Quantum Max Cut on a polyhedron of 12 triangles and 4 quadrilaterals

On 12 qubits, hᵢⱼ = (1 − SWAPᵢⱼ)/2 projects on a singlet. Bound the top eigenvalue λ of Σ hᵢⱼ over the 26 edges 1–2, 1–3, 1–6, 1–10, 2–3, 2–4, 2–6, 3–4, 3–5, 3–9, 4–5, 4–6, 5–6, 5–8, 6–7, 7–8, 7–10, 7–11, 8–9, 8–11, 8–12, 9–10, 9–12, 10–11, 10–12, 11–12.

Bounds are rounded outwards (lower ones down, upper ones up). Percentages come from the printed bounds, and the share of λ that the matching achieves is rounded down.

Any state's score bounds λ from below. A maximum cut, {1,2,4,5,7,9,11,12} | {3,6,8,10}, misses 1–2, 2–4, 4–5, 7–11, 9–12, 11–12, and scores 20/2 as a product state. Singlets on the matching 1–10, 2–6, 3–9, 4–5, 7–11, 8–12 leave 1/4 on the other edges, and score 6 + 20/4 = 11.

From above, a star of d edges has Σh ≤ (d+1)/2, so the positive parts of 2⟨h⟩ − 1 form a fractional matching. Its dual, yᵢ + yⱼ ≥ 1 with y = 1/2 on every vertex, gives λ ≤ (26 + 6)/2 = 16.

Squares of Hermitian operators are nonnegative, and expand by h² = h and {hᵢⱼ, hᵢₖ} = (hᵢⱼ + hᵢₖ − hⱼₖ)/2. Images are under the 8 symmetries generated by (3 6)(7 9)(11 12), (1 5)(2 4)(8 10) and (1 7)(2 11)(3 8)(4 12)(5 9)(6 10).
  (5 − 3h₁,₂ − 2(h₁,₃ + h₁,₆ + h₁,₁₀))² = 25 − 12h₁,₂ − 9(h₁,₃ + h₁,₆ + h₁,₁₀) − 3(h₂,₃ + h₂,₆ + h₂,₁₀) − 2(h₃,₆ + h₃,₁₀ + h₆,₁₀), weight 4, 4 images
  (8 − 3(h₁,₃ + h₂,₃ + h₃,₄ + h₃,₅ + h₃,₉))² = 64 − 21(h₁,₃ + h₂,₃ + h₃,₄ + h₃,₅ + h₃,₉) − 4.5(h₁,₂ + h₁,₄ + h₁,₅ + h₁,₉ + h₂,₄ + h₂,₅ + h₂,₉ + h₄,₅ + h₄,₉ + h₅,₉), weight 1, 4 images
  (3 − 2(h₂,₃ + h₂,₄ + h₃,₄))² = 9 − 6(h₂,₃ + h₂,₄ + h₃,₄), weight 4, 4 images
The weighted sum is ≥ 0, with constant 4×4×25 + 4×64 + 4×4×9 = 800. Dropping non-edges, each coefficient of −h should reach 57:
  1–2, 4–5, 7–11, 9–12: 4×12 + 2×4.5 = 57
  8 edges like 1–3: 4×9 + 21 = 57
  1–10, 3–9, 5–8, 6–7: 4×9 + 21 = 57
  8 edges like 2–3: 4×3 + 21 + 4×6 = 57
  2–4, 11–12: 2×4.5 + 2×4×6 = 57
So λ ≤ 800/57 < 14.0351.

Diagonalization certifies 13.1269 ≤ λ ≤ 13.1270. Measured from the lower end, the stars are 22% off and these squares 6.9%. At level k of a hierarchy, a semidefinite program finds the best sum of squares of degree-k polynomials in Paulis or swaps:
  Pauli level 1 (15 moments): λ ≤ 18.2470, 39% off
  swap level 1 (243 moments, 0.1 s): λ ≤ 13.2916, 1.3% off
  Pauli level 2 (243 moments, 0.3 s): λ ≤ 13.1954, 0.52% off

Uncertified ⟨h⟩ at swap level 1 (in brackets, the top eigenstate), for one edge of each symmetry class: 0.45 (0.39) on 1–2, 0.58 (0.62) on 1–3, 0.66 (0.62) on 1–10, 0.31 (0.29) on 2–3, 0.86 (0.92) on 2–4.

Total spin 6 scores 0. For each lower total spin S, the top eigenvalue, and its bound from swap level 1 with ⟨hS²⟩ = S(S+1)⟨h⟩ imposed:
  S = 5, irrep [11,1], dimension 12 − 1 = 11: x/2 ≈ 3.866, where x² − 12x + 33 = 0; bound 3.884
  S = 4, irrep [10,2], dimension 66 − 12 = 54: 7.202; bound 7.371
  S = 3, irrep [9,3], dimension 220 − 66 = 154: 9.854; bound 10.046
  S = 2, irrep [8,4], dimension 495 − 220 = 275: 11.890; bound 11.977
  S = 1, irrep [7,5], dimension 792 − 495 = 297: 12.498; bound 12.910
  S = 0, irrep [6,6], dimension 924 − 792 = 132: 13.127; bound 13.290
Only S = 0 has a bound reaching λ.

By the printed squares alone, the matching achieves 11/14.0351 ≥ 78.3% of λ.